Anticommuting sets for the Majorana–Hubbard model on a graph of eight sites and 13 bonds

The γᵢ are Hermitian, with γᵢγⱼ + γⱼγᵢ = 2δᵢⱼ, and act on 16 states, of both fermion parities. A string is a Hermitian product such as iγ₁γ₂, and squares to 1. Enclose the lowest eigenvalue E₀ of
  (a) H = iγ₁γ₂ + 3iγ₁γ₃ + iγ₂γ₃ + 3iγ₂γ₄ + iγ₃γ₄ + 3iγ₃γ₅ + 3iγ₄γ₅ − 2iγ₄γ₆ + iγ₄γ₇ + iγ₅γ₇ − 2iγ₅γ₈ + 3iγ₆γ₇ + 3iγ₇γ₈ + 2γ₃γ₄γ₅γ₆
  (b) H = iγ₁γ₂ + iγ₁γ₃ + iγ₂γ₃ + 2iγ₂γ₄ + iγ₃γ₄ + iγ₃γ₅ + 2iγ₄γ₅ + iγ₄γ₆ + iγ₄γ₇ + 2iγ₅γ₇ + iγ₅γ₈ + 2iγ₆γ₇ + 2iγ₇γ₈ + 2γ₁γ₂γ₃γ₄ + 3γ₂γ₃γ₅γ₇ + 3γ₃γ₅γ₆γ₇

Bounds are rounded outwards (lower ones down, upper ones up). Percentages come from the rounded numbers as printed.

(a) Giving each term its own lowest eigenvalue, E₀ ≥ −29. These terms anticommute:
  iγ₁γ₂ with iγ₁γ₃, iγ₂γ₃, iγ₂γ₄
  iγ₁γ₃ with iγ₂γ₃, iγ₃γ₄, iγ₃γ₅, γ₃γ₄γ₅γ₆
  iγ₂γ₃ with iγ₂γ₄, iγ₃γ₄, iγ₃γ₅, γ₃γ₄γ₅γ₆
  iγ₂γ₄ with iγ₃γ₄, iγ₄γ₅, iγ₄γ₆, iγ₄γ₇, γ₃γ₄γ₅γ₆
  iγ₃γ₄ with iγ₃γ₅, iγ₄γ₅, iγ₄γ₆, iγ₄γ₇
  iγ₃γ₅ with iγ₄γ₅, iγ₅γ₇, iγ₅γ₈
  iγ₄γ₅ with iγ₄γ₆, iγ₄γ₇, iγ₅γ₇, iγ₅γ₈
  iγ₄γ₆ with iγ₄γ₇, iγ₆γ₇
  iγ₄γ₇ with iγ₅γ₇, iγ₆γ₇, iγ₇γ₈, γ₃γ₄γ₅γ₆
  iγ₅γ₇ with iγ₅γ₈, iγ₆γ₇, iγ₇γ₈, γ₃γ₄γ₅γ₆
  iγ₅γ₈ with iγ₇γ₈, γ₃γ₄γ₅γ₆
  iγ₆γ₇ with iγ₇γ₈, γ₃γ₄γ₅γ₆
A sum Σ aP of mutually anticommuting strings squares to Σ a², so it is at least −√(Σ a²). Splitting the terms into such groups,
  3iγ₁γ₃ + iγ₂γ₃ + 3iγ₃γ₅ ≥ −√(9 + 1 + 9) = −√19
  3iγ₂γ₄ + iγ₃γ₄ + 3iγ₄γ₅ − 2iγ₄γ₆ + iγ₄γ₇ ≥ −√(9 + 1 + 9 + 4 + 1) = −2√6
  2γ₃γ₄γ₅γ₆ − 2iγ₅γ₈ ≥ −√(4 + 4) = −2√2
  iγ₅γ₇ + 3iγ₆γ₇ + 3iγ₇γ₈ ≥ −√(1 + 9 + 9) = −√19
  iγ₁γ₂ ≥ −1
and E₀ ≥ −1 − 2√2 − 2√6 − 2√19 ≥ −17.4453.

Putting a = ⟨P⟩ gives Σ⟨P⟩² ≤ 1 on any such set. These inequalities can be added with weights, even where the sets overlap. The weighted sets
  1 × {iγ₁γ₂, iγ₁γ₃, iγ₂γ₃}
  1 × {iγ₁γ₂, iγ₂γ₃, iγ₂γ₄}
  1 × {iγ₁γ₃, iγ₂γ₃, iγ₃γ₄, iγ₃γ₅}
  4 × {iγ₁γ₃, iγ₂γ₃, γ₃γ₄γ₅γ₆}
  5 × {iγ₂γ₄, iγ₃γ₄, iγ₄γ₅, iγ₄γ₆, iγ₄γ₇}
  5 × {iγ₃γ₅, iγ₄γ₅, iγ₅γ₇, iγ₅γ₈}
  6 × {iγ₄γ₇, iγ₅γ₇, iγ₆γ₇, iγ₇γ₈}
add up to 2⟨iγ₁γ₂⟩² + 6⟨iγ₁γ₃⟩² + 7⟨iγ₂γ₃⟩² + 6⟨iγ₂γ₄⟩² + 6⟨iγ₃γ₄⟩² + 6⟨iγ₃γ₅⟩² + 10⟨iγ₄γ₅⟩² + 5⟨iγ₄γ₆⟩² + 11⟨iγ₄γ₇⟩² + 11⟨iγ₅γ₇⟩² + 5⟨iγ₅γ₈⟩² + 6⟨iγ₆γ₇⟩² + 6⟨iγ₇γ₈⟩² + 4⟨γ₃γ₄γ₅γ₆⟩² ≤ 23. By Cauchy–Schwarz, with each squared coupling divided by its coefficient in that sum,
  ⟨H⟩² ≤ 23·(1/2 + 9/6 + 1/7 + 9/6 + 1/6 + 9/6 + 9/10 + 4/5 + 1/11 + 1/11 + 4/5 + 9/6 + 9/6 + 4/4) = 63710/231,
so E₀ ≥ −16.6073.

For an upper bound, start from the state with iγ₁γ₂ = iγ₄γ₅ = iγ₃γ₆ = iγ₇γ₈ = −1. With c = cos θ and s = sin θ, U = exp(iθG/2) has U†PU = cP + i·sPG if P anticommutes with G. Apply U in turn for
  G = iγ₅γ₆, c₁ = 3/5, s₁ = −4/5
  G = iγ₁γ₄, c₂ = 12/13, s₂ = −5/13
  G = iγ₂γ₃, c₃ = 15/17, s₃ = 8/17
  G = iγ₆γ₈, c₄ = 15/17, s₄ = 8/17
Only products of the fixed strings have nonzero means in the starting state, so ⟨iγ₁γ₂⟩ = −c₂c₃ = −180/221, ⟨iγ₁γ₃⟩ = −c₂s₃ = −96/221, ⟨iγ₂γ₃⟩ = ⟨iγ₄γ₇⟩ = ⟨iγ₅γ₇⟩ = ⟨iγ₅γ₈⟩ = 0, ⟨iγ₂γ₄⟩ = s₂c₃ = −75/221, ⟨iγ₃γ₄⟩ = s₂s₃ = −40/221, ⟨iγ₃γ₅⟩ = s₁c₃ = −12/17, ⟨iγ₄γ₅⟩ = −c₁c₂ = −36/65, ⟨iγ₄γ₆⟩ = −s₁c₂c₄ = 144/221, ⟨iγ₆γ₇⟩ = −s₄ = −8/17, ⟨iγ₇γ₈⟩ = −c₄ = −15/17, ⟨γ₃γ₄γ₅γ₆⟩ = −c₂c₃c₄ = −2700/3757. This gives ⟨H⟩ = −180/221 + 3·(−96/221) + 3·(−75/221) − 40/221 + 3·(−12/17) + 3·(−36/65) − 2·(144/221) + 3·(−8/17) + 3·(−15/17) + 2·(−2700/3757) ≤ −13.8952.

Hence −16.6073 ≤ E₀ ≤ −13.8952, a gap of 20% of the trial energy's depth below the spectrum's mean (at 0). Numerically (uncertified) E₀ ≈ −15.0759, so the lower bound has 56% of the slack. In the numerical ground state the sets have Σ⟨P⟩² ≈ 0.78, 0.65, 0.86, 0.77, 0.94, 0.85, 0.91. Equality in the bound would need, among other things, ⟨γ₃γ₄γ₅γ₆⟩ ≈ −0.69, ⟨iγ₂γ₄⟩ ≈ −0.69 and ⟨iγ₆γ₇⟩ ≈ −0.69, where that state has −0.53, −0.60 and −0.60.

(b) Term by term, E₀ ≥ −26. These terms anticommute:
  iγ₁γ₂ with iγ₁γ₃, iγ₂γ₃, iγ₂γ₄, γ₂γ₃γ₅γ₇
  iγ₁γ₃ with iγ₂γ₃, iγ₃γ₄, iγ₃γ₅, γ₂γ₃γ₅γ₇, γ₃γ₅γ₆γ₇
  iγ₂γ₃ with iγ₂γ₄, iγ₃γ₄, iγ₃γ₅, γ₃γ₅γ₆γ₇
  iγ₂γ₄ with iγ₃γ₄, iγ₄γ₅, iγ₄γ₆, iγ₄γ₇, γ₂γ₃γ₅γ₇
  iγ₃γ₄ with iγ₃γ₅, iγ₄γ₅, iγ₄γ₆, iγ₄γ₇, γ₂γ₃γ₅γ₇, γ₃γ₅γ₆γ₇
  iγ₃γ₅ with iγ₄γ₅, iγ₅γ₇, iγ₅γ₈, γ₁γ₂γ₃γ₄
  iγ₄γ₅ with iγ₄γ₆, iγ₄γ₇, iγ₅γ₇, iγ₅γ₈, γ₁γ₂γ₃γ₄, γ₂γ₃γ₅γ₇, γ₃γ₅γ₆γ₇
  iγ₄γ₆ with iγ₄γ₇, iγ₆γ₇, γ₁γ₂γ₃γ₄, γ₃γ₅γ₆γ₇
  iγ₄γ₇ with iγ₅γ₇, iγ₆γ₇, iγ₇γ₈, γ₁γ₂γ₃γ₄, γ₂γ₃γ₅γ₇, γ₃γ₅γ₆γ₇
  iγ₅γ₇ with iγ₅γ₈, iγ₆γ₇, iγ₇γ₈
  iγ₅γ₈ with iγ₇γ₈, γ₂γ₃γ₅γ₇, γ₃γ₅γ₆γ₇
  iγ₆γ₇ with iγ₇γ₈, γ₂γ₃γ₅γ₇
  iγ₇γ₈ with γ₂γ₃γ₅γ₇, γ₃γ₅γ₆γ₇
  γ₁γ₂γ₃γ₄ with γ₃γ₅γ₆γ₇
  γ₂γ₃γ₅γ₇ with γ₃γ₅γ₆γ₇
Grouping the terms,
  iγ₁γ₂ + iγ₁γ₃ + iγ₂γ₃ ≥ −√(1 + 1 + 1) = −√3
  2iγ₂γ₄ + iγ₃γ₄ + iγ₄γ₆ ≥ −√(4 + 1 + 1) = −√6
  2γ₁γ₂γ₃γ₄ + iγ₃γ₅ ≥ −√(4 + 1) = −√5
  2iγ₄γ₅ + 3γ₂γ₃γ₅γ₇ + 3γ₃γ₅γ₆γ₇ + iγ₅γ₈ ≥ −√(4 + 9 + 9 + 1) = −√23
  iγ₄γ₇ + 2iγ₅γ₇ + 2iγ₆γ₇ + 2iγ₇γ₈ ≥ −√(1 + 4 + 4 + 4) = −√13
and E₀ ≥ −√3 − √5 − √6 − √13 − √23 ≥ −14.8190.

The weighted sets
  1 × {iγ₁γ₂, iγ₂γ₃, iγ₂γ₄}
  2 × {iγ₁γ₃, iγ₂γ₃, iγ₃γ₄, iγ₃γ₅}
  2 × {iγ₁γ₂, iγ₂γ₄, γ₂γ₃γ₅γ₇}
  2 × {iγ₂γ₄, iγ₃γ₄, iγ₄γ₅, iγ₄γ₇, γ₂γ₃γ₅γ₇}
  1 × {iγ₁γ₃, iγ₃γ₄, γ₂γ₃γ₅γ₇, γ₃γ₅γ₆γ₇}
  5 × {iγ₄γ₅, iγ₄γ₆, iγ₄γ₇, γ₁γ₂γ₃γ₄, γ₃γ₅γ₆γ₇}
  1 × {iγ₃γ₅, iγ₄γ₅, iγ₅γ₇, iγ₅γ₈}
  5 × {iγ₄γ₇, iγ₅γ₇, iγ₆γ₇, iγ₇γ₈}
  3 × {iγ₅γ₈, iγ₇γ₈, γ₂γ₃γ₅γ₇, γ₃γ₅γ₆γ₇}
add up to 3⟨iγ₁γ₂⟩² + 3⟨iγ₁γ₃⟩² + 3⟨iγ₂γ₃⟩² + 5⟨iγ₂γ₄⟩² + 5⟨iγ₃γ₄⟩² + 3⟨iγ₃γ₅⟩² + 8⟨iγ₄γ₅⟩² + 5⟨iγ₄γ₆⟩² + 12⟨iγ₄γ₇⟩² + 6⟨iγ₅γ₇⟩² + 4⟨iγ₅γ₈⟩² + 5⟨iγ₆γ₇⟩² + 8⟨iγ₇γ₈⟩² + 5⟨γ₁γ₂γ₃γ₄⟩² + 8⟨γ₂γ₃γ₅γ₇⟩² + 9⟨γ₃γ₅γ₆γ₇⟩² ≤ 22. By Cauchy–Schwarz,
  ⟨H⟩² ≤ 22·(1/3 + 1/3 + 1/3 + 4/5 + 1/5 + 1/3 + 4/8 + 1/5 + 1/12 + 4/6 + 1/4 + 4/5 + 4/8 + 4/5 + 9/8 + 9/9) = 10901/60,
so E₀ ≥ −13.4790.

For an upper bound, start from the uniform mixture with iγ₂γ₄ = iγ₅γ₇ = −1, iγ₃γ₆ = 1. Apply U in turn for
  G = iγ₃γ₄, c₁ = 21/29, s₁ = −20/29
  G = iγ₃γ₇, c₂ = 21/29, s₂ = 20/29
  G = γ₁γ₅γ₆γ₇, c₃ = 12/13, s₃ = −5/13
  G = iγ₁γ₄, c₄ = 15/17, s₄ = 8/17
Then ⟨iγ₁γ₂⟩ = −c₁s₄ = −168/493, ⟨iγ₁γ₃⟩ = −c₁s₃c₄ = 1575/6409, ⟨iγ₂γ₃⟩ = s₁c₂ = −420/841, ⟨iγ₂γ₄⟩ = −c₁c₄ = −315/493, ⟨iγ₃γ₄⟩ = c₁s₃s₄ = −840/6409, ⟨iγ₃γ₅⟩ = −s₂c₃ = −240/377, ⟨iγ₄γ₅⟩ = ⟨iγ₄γ₇⟩ = ⟨iγ₅γ₈⟩ = ⟨iγ₇γ₈⟩ = 0, ⟨iγ₄γ₆⟩ = s₁c₃c₄ = −3600/6409, ⟨iγ₅γ₇⟩ = −c₂ = −21/29, ⟨iγ₆γ₇⟩ = −c₁s₂ = −420/841, ⟨γ₁γ₂γ₃γ₄⟩ = s₃ = −5/13, ⟨γ₂γ₃γ₅γ₇⟩ = s₁ = −20/29, ⟨γ₃γ₅γ₆γ₇⟩ = −c₁c₃ = −252/377. This gives ⟨H⟩ = −168/493 + 1575/6409 − 420/841 + 2·(−315/493) − 840/6409 − 240/377 − 3600/6409 + 2·(−21/29) + 2·(−420/841) + 2·(−5/13) + 3·(−20/29) + 3·(−252/377) ≤ −10.4922.

Hence −13.4790 ≤ E₀ ≤ −10.4922, a gap of 28% of the trial energy's depth below the spectrum's mean (at 0). Numerically E₀ ≈ −11.4073, so the lower bound has 69% of the slack. In the ground state the sets have Σ⟨P⟩² ≈ 0.78, 0.76, 0.82, 0.77, 0.92, 0.93, 0.90, 0.86, 0.93. Equality in the bound would need, among other things, ⟨iγ₁γ₃⟩ ≈ −0.54, ⟨iγ₄γ₅⟩ ≈ −0.41 and ⟨iγ₇γ₈⟩ ≈ −0.41, where that state has 0.31, −0.06 and −0.20.